Density-matrix bounds for HCNH⁺ and HNO at infinite separation

A is protonated hydrogen cyanide (HCNH⁺). The model geometry is linear, with these bond lengths in Å: C–N 1.14; C–H1 1.10; N–H2 1.02. H_A is its Coulomb Hamiltonian in the natural orbitals of a ¹A₁ CASSCF(4,4)/cc-pVDZ solution (C2v labels), with 5 inner orbitals (5 a₁) kept full. It is counted from the determinant with occupations |2200⟩, at −93.1653 hartree.
1 (b₁), 2 (b₂): π(C–N); N 2p 61%, C 2p 38%
3 (b₁), 4 (b₂): π*(C–N); C 2p 60%, N 2p 38%

B is singlet nitroxyl (HNO). The model geometry, chosen for the singlet, is Cs, with these bond lengths in Å: N–O 1.19; N–H 1.07. Angle: H–N–O 109°. H_B is its Coulomb Hamiltonian in the natural orbitals of a ¹A′ CASSCF(6,6)/cc-pVDZ solution (Cs labels), with 5 inner orbitals (5 a′) kept full. It is counted from the determinant with occupations |222000⟩, at −129.7968 hartree.
5 (a′): σ(N–O, N–H); N 2p 45%, O 2p 35%
6 (a′): σ(N–O, N–H); N 2p 49%, H 1s 28%
7 (a″): π(N–O); O 2p 57%, N 2p 43%
8 (a″): π*(N–O); N 2p 56%, O 2p 42%
9 (a′): σ*(N–O, N–H); H 1s 28%, N 2p 22%, N 2s 22%
10 (a′): σ*(N–O, N–H); N 2p 44%, H 1s 27%

E is the lowest energy, in millihartree (mEh), of H = H_A + H_B with 10 electrons, in any spin and shared in any way between these fixed orbitals. This finite model is defined by its integrals in double precision, and its lower bounds say nothing about the continuum. Does a lower bound for the whole equal the sum of those for the parts?

Energy bounds are rounded outwards (lower ones down, upper ones up). The gaps and percentages that follow come from the printed numbers.

⟨H⟩ is linear in the one- and two-electron density matrices (the moments), so its minimum under conditions that every state obeys is a lower bound, here certified in interval arithmetic. The minimizing moments are called the optimum. With annihilators a, occupations n = a†a and their total N, ⟨Y†Y⟩ ≥ 0 for any linear combination Y of monomials aa (D), a†a† (Q) or a†a (G). For aaa (T1) or a†aa (T2), the three-electron terms cancel in ⟨Y†Y + YY†⟩ ≥ 0. T2′ is ⟨Y†Y + CC†⟩ ≥ 0, where C is of type a†aa and Y adds single annihilators to it.

With 4 electrons, A's lowest singlet has the leading weights |2200⟩ 0.943, |1111⟩ 0.022, |0220⟩ 0.016, |2002⟩ 0.016. With 6 electrons, B's lowest singlet has the leading weights |222000⟩ 0.932, |220200⟩ 0.035, |112011⟩ 0.0064, |121110⟩ 0.0063. H conserves N_A, the number of electrons on A, so each part can be bounded alone at each charge, by DQG from below and full CI from above.
N_A | charges | spins of the trial states | E_A in | E_B in | sum in
2 | HCNH³⁺ + HNO²⁻ | 1, 0 | [2117.0, 2117.1] | [928.7, 930.4] | [3045.7, 3047.5]
3 | HCNH²⁺ + HNO⁻ | 1/2, 1/2 | [769.3, 779.6] | [102.9, 109.9] | [872.2, 889.5]
4 | HCNH⁺ + HNO | 0, 0 | [−85.367, −82.743] | [−129.130, −122.416] | [−214.497, −205.159]
5 | HCNH + HNO⁺ | 1/2, 1/2 | [−39.1, −30.3] | [488.4, 497.8] | [449.3, 467.5]
6 | HCNH⁻ + HNO²⁺ | 1, 1 | [542.6, 542.7] | [1641.4, 1651.7] | [2184.0, 2194.4]
By the same method, the other splits lie above 4971. So −214.497 ≤ E ≤ −205.159, and this model's lowest split is HCNH⁺ + HNO. T1 and T2′ on each part raise the lower bound to −206.327. The trial energy of HCNH + HNO⁺ is 672.659 mEh higher. This transfer energy is not the real species', since the orbitals were optimized for HCNH⁺ + HNO, and favour those charges. The correlation energy, −E, is thus 205.159 mEh.

Now bound all 10 orbitals together, with spin-averaged moments and only ⟨X(N − 10)⟩ = 0 for X = 1 or a†a. The integer cuts are ⟨(N_A − j)(N_A − j − 1)⟩ ≥ 0 for whole j, which hold since no integer lies between j and j + 1. Gaps are to the numerically exact trial energy, −205.159. The last four columns are rounded, uncertified moments of each optimum.
conditions | E ≥ | gap over correlation energy | seconds | ⟨N_A⟩ | its variance | ⟨H_A⟩ | ⟨H_B⟩
DQ | −5712 | 2684% | 0.1 | 4.000 | −12.000 | −2245.4 | −3465.9
DQ, and variance ≥ 0 | −1071 | 422% | 0.2 | 4.000 | 0.000 | −222.6 | −848.4
DQG | −214.95 | 4.8% | 0.3 | 4.011 | 0.000 | −88.8 | −126.2
DQG+T1 | −209.60 | 2.2% | 0.6 | 4.002 | 0.000 | −85.2 | −124.4
DQG, plus T1 and T2′ on each part | −206.836 | 0.82% | 1.4 | 4.003 | 0.000 | −85.1 | −121.7
DQG+T1+T2′ | −206.326 | 0.57% | 6.6 | 4.000 | 0.000 | −83.5 | −122.8
DQG and integer cuts | −214.71 | 4.7% | 0.5 | 4.000 | 0.000 | −85.4 | −129.3
DQG+T1+T2′ and integer cuts | −206.326 | 0.57% | 6.9 | 4.000 | 0.000 | −83.5 | −122.8

DQ allows a negative variance, which G forbids with Y = N_A − 4.000. Variance ≥ 0 alone brings 84% of G's gain. DQG on the whole is 0.453 mEh (0.22% of the correlation energy) below DQG on the parts. Its occupations are 1.94, 1.94, 0.07, 0.07, 1.97, 1.97, 1.90, 0.10, 0.03, 0.03, against 1.94, 1.94, 0.06, 0.06, 1.98, 1.97, 1.91, 0.09, 0.03, 0.02 in Ψ, the product of the two trial states, each averaged over its spin. The optimum has a fractional charge with less variance than any state could have: ⟨(N_A − 4)(N_A − 5)⟩ = 0.000 − 0.011×0.989 = −0.011. The integer cuts close 2.5% of the DQG gap, where T1 and T2′ close 88%. The line through A's lower bounds at 4 and 5 electrons passes under those at every other charge, shown or not, so H_A ≥ −85.367 + 46.267(N_A − 4). At ⟨N_A⟩ − 4 = 0.0109 that asks for −84.9, and the optimum's −88.8 breaks it. The line through B's lower bounds at 5 and 6 electrons passes under those at every other charge, shown or not, so H_B ≥ 488.4 − 617.530(N_B − 5). At ⟨N_B⟩ − 5 = 0.9891 that asks for −122.4, and the optimum's −126.2 breaks it.

The DQG optimum violates T1 within one part, for example on orbitals 2 [A: π(C–N)], 3 [A: π*(C–N)] and 4 [A: π*(C–N)]. For Y = a₄↑a₃↑a₂↑ (braces are anticommutators), {Y†, Y} = n₂↑n₃↑n₄↑ + (1−n₂↑)(1−n₃↑)(1−n₄↑) = 1 − n₂↑ − n₃↑ − n₄↑ + n₂↑n₃↑ + n₂↑n₄↑ + n₃↑n₄↑ has the rounded mean 0.000 in Ψ, but −0.003 in that optimum. Adding this inequality gives E ≥ −214.77, closing 1.8% of the gap.

The DQG optimum violates T2 within one part, for example on orbitals 1 [A: π(C–N)], 2 [A: π(C–N)] and 4 [A: π*(C–N)]. For Y = a†₁↓a₄↑a₂↑, {Y†, Y} = (1−n₁↓)n₂↑n₄↑ + n₁↓(1−n₂↑)(1−n₄↑) = n₁↓ − n₁↓n₂↑ − n₁↓n₄↑ + n₂↑n₄↑ has the mean 0.0006 in Ψ, but −0.0018 in that optimum. Adding this inequality gives E ≥ −214.85, closing 1.0% of the gap.

With the integer cuts, the DQG optimum violates T1 within one part, for example on orbitals 6 [B: σ(N–O, N–H)], 9 [B: σ*(N–O, N–H)] and 10 [B: σ*(N–O, N–H)]. Take Y₁ = a₉↓a₉↑a₆↑ and Y₂ = a₁₀↓a₁₀↑a₆↑.
rounded mean of | Ψ | DQG
{Y₁†, Y₁} = n₆↑n₉↑n₉↓ + (1−n₆↑)(1−n₉↑)(1−n₉↓) = 1 − n₆↑ − n₉↑ − n₉↓ + n₆↑n₉↑ + n₆↑n₉↓ + n₉↑n₉↓ | 0.0108 | 0.0119
{Y₂†, Y₂} = n₆↑n₁₀↑n₁₀↓ + (1−n₆↑)(1−n₁₀↑)(1−n₁₀↓) | 0.0034 | 0.0004
{Y₁†, Y₂} = [n₆↑ + (1−n₆↑)]a†₉↑a†₉↓a₁₀↓a₁₀↑ = a†₉↑a†₉↓a₁₀↓a₁₀↑ | 0.0043 | 0.0053
In the last column the cross term's size exceeds the Cauchy–Schwarz limit √(0.0119×0.0004) = 0.0022. For Y = Y₁ − 2Y₂, ⟨Y†Y + YY†⟩ = 0.0119 + 4×0.0004 − 4×0.0053 = −0.0077, against 0.0072 in Ψ. Adding this 2×2 block gives E ≥ −214.66, closing 0.5% of the gap.

With the integer cuts, the DQG optimum violates T2 within one part, for example on orbitals 5 [B: σ(N–O, N–H)], 9 [B: σ*(N–O, N–H)] and 10 [B: σ*(N–O, N–H)]. Take Y₁ = a†₉↓a₁₀↑a₅↑ and Y₂ = a†₁₀↓a₉↑a₅↑.
rounded mean of | Ψ | DQG
{Y₁†, Y₁} = n₅↑(1−n₉↓)n₁₀↑ + (1−n₅↑)n₉↓(1−n₁₀↑) = n₉↓ − n₅↑n₉↓ + n₅↑n₁₀↑ − n₉↓n₁₀↑ | 0.0111 | 0.0147
{Y₂†, Y₂} = n₅↑n₉↑(1−n₁₀↓) + (1−n₅↑)(1−n₉↑)n₁₀↓ | 0.0038 | 0.0003
{Y₁†, Y₂} = −[n₅↑ + (1−n₅↑)]a†₁₀↑a†₁₀↓a₉↓a₉↑ = −a†₁₀↑a†₁₀↓a₉↓a₉↑ | −0.0043 | −0.0053
In the last column the cross term's size exceeds the Cauchy–Schwarz limit √(0.0147×0.0003) = 0.0021. For Y = Y₁ + 2Y₂, ⟨Y†Y + YY†⟩ = 0.0147 + 4×0.0003 − 4×0.0053 = −0.0053, against 0.0091 in Ψ. Adding this 2×2 block gives E ≥ −214.66, closing 0.5% of the gap. Some tries that closed less are left out.